Sum-rule bounds on the π polarizability of CH₂CHNH

C₂H₄N is the planar all-trans zigzag CH₂–CH–NH, numbered 1 to 3 in that order. Its chain bonds lie in the yz plane at ±30° to +y, with the even atoms towards +z, and all its angles are 120°, with the zigzag continued by the H on N3. It has C1–C2 = 1.40, C2–N3 = 1.31, C–H = 1.09 and N–H = 1.01 Å. Ĥ is the Coulomb Hamiltonian of 3 π electrons (20 more are frozen) in 3 orbitals: π₁² π₂¹ of Hartree–Fock (ROHF) in cc-pVDZ, and the virtual π combination closest to the STO-3G space. Its rounded integrals define a finite-basis problem, not the continuum one. Energies are in Eh, with totals counted from E(ROHF) = −132.452 Eh. The spin-averaged Fock levels are π₁ −0.451 (48% on N3), π₂ −0.130 (79% on C1) and π₃ 0.319 (55% on C2). Percentages are uncertified weights of orbitals on atoms and, below, of vectors in excitations i → a of the ROHF determinant (only the largest are listed).

ψ is the lowest of 8 ²A″ states (in Cs). An excited state n, at ω above it, has strength s = |⟨n|Y|ψ⟩|², where Y sums the electrons' coordinates. Bound α_yy = 2Σs/ω, and likewise α_zz, in atomic units, from the sums m_k = Σsωᵏ, which are expectation values in ψ, and a sharp floor under ω. Bounds are rounded outwards. Widths are taken from the printed bounds; other table entries, intermediate steps and diagnostics use unrounded values.

Y takes ψ into 7 excited ²A″ states, as 49% π₁ → π₂, 37% π₂ → π₃ and 10% π₁ → π₃. The lowest (56% π₁ → π₂) has ω ≥ Δ = 0.153. Both ψ and Δ come from an untimed diagonalization, and are then verified. The sums are m₀ = 2.36927, m₁ = 0.914992, m₂ = 0.369834 and m₃ = 0.155983. Putting every ω at Δ gives Unsöld's α_yy ≤ 2m₀/Δ = 4.7385/0.153 ≈ 31.0. The mean is a₁ = m₁/m₀ = 0.38619, so by convexity α_yy ≥ 4.7385/0.38619 ≈ 12.2. With the variance b₁² = m₂/m₀ − a₁² ≈ 0.00695, the worst case is a 2×2 matrix with elements a₁, b₁ and a* that has one level at Δ. That needs a* = 0.153 + 0.00695/(0.38619 − 0.153) ≈ 0.1828, so α_yy ≤ 4.7385/(0.38619 − 0.00695/0.1828) ≈ 13.7. From m₃ the true element is a₂ ≈ 0.4125, and 4.7385/(0.38619 − 0.00695/0.4125) ≈ 12.82 is a lower bound again. In general the sums through m_2k fix k Lanczos steps, and α_yy = 2m₀/(a₁ − b₁²/(a₂ − b₂²/…)). As the derivatives of 1/ω alternate in sign, this is too low when cut off after a_k (Gauss), and too high when closed by the a* that puts a pole at Δ (Radau):
k | a_k | b_k | a* | α_yy ≥ | ≤ | width/middle
1 | 0.3862 | 0.08338 | 0.1828 | 12.2 | 13.7 | 12%
2 | 0.4125 | 0.3133 | 0.5803 | 12.82 | 13.26 | 3.4%
3 | 0.6305 | 0.1662 | 0.7041 | 13.194 | 13.237 | 0.33%
4 | 0.7590 | 0.1495 | 0.5595 | 13.2334 | 13.2359 | 0.019%

The 4 steps take 0.2 ms. At k = 2, Gauss puts the rounded strengths 1.369 at 0.315 and 1.000 at 0.484, and Radau 0.182 at 0.153, 2.155 at 0.399 and 0.032 at 0.827. The uncertified spectrum's main lines are 0.178 at 0.154 (56% π₁ → π₂), 2.12 at 0.396 (63% π₂ → π₃) and 0.0316 at 0.571 (89% π₁ → π₃). Radau's pole at Δ gives 18% of its bound, and the real level 17% of α_yy. The upper side has 3.6% of the unrounded slack. The oscillator strengths sum to 2m₁ = 1.83, against 3 active electrons.

Z takes ψ into 7 excited ²A″ states, as 92% π₁ → π₃ and 5.5% π₂ → π₃. The lowest (56% π₁ → π₂) has ω ≥ Δ = 0.153. Here m₀ = 0.5758, so α_zz ≤ 1.152/0.153 ≈ 7.53, and then:
k | a_k | b_k | a* | α_zz ≥ | ≤ | width/middle
1 | 0.5739 | 0.04870 | 0.1586 | 2.006 | 2.061 | 2.7%
2 | 0.5142 | 0.3472 | 0.4920 | 2.022 | 2.038 | 0.79%
3 | 0.5714 | 0.2085 | 0.7004 | 2.0344 | 2.0371 | 0.13%

By each table's last row, the difference α_yy − α_zz lies in [11.1963, 11.2015], and its sign is settled at k = 1. At a frequency ν < 0.153, 2/ω becomes 1/(ω − ν) + 1/(ω + ν). At k = 4, the ν² coefficient of α_yy lies in [166.32, 167.20], and α_yy(ν) in:
ν | k = 1 | k = 2 | k = 4
0.046 | [12.4, 14.1] | [13.05, 13.64] | [13.6075, 13.6123]
0.092 | [13.0, 16.2] | [13.7, 15.3] | [15.130, 15.156]
0.14 | [14.1, 33.0] | [15.3, 27.1] | [25.5, 26.7]

Changing C1–C2 from 1.40 Å, with new orbitals:
C1–C2 | Δ | m₀ | a₁ | b₁ | α_yy at k = 1 | at k = 4
1.20 Å | 0.197 | 2.237 | 0.4310 | 0.0971 | [10.3, 11.5] | [11.1937, 11.1945]
1.50 Å | 0.153 | 2.189 | 0.3982 | 0.0812 | [10.9, 12.2] | [11.6493, 11.6520]
1.70 Å | 0.166 | 1.833 | 0.4325 | 0.0769 | [8.47, 9.14] | [8.7679, 8.7692]

So α_yy is higher at 1.40 Å than at any other value shown.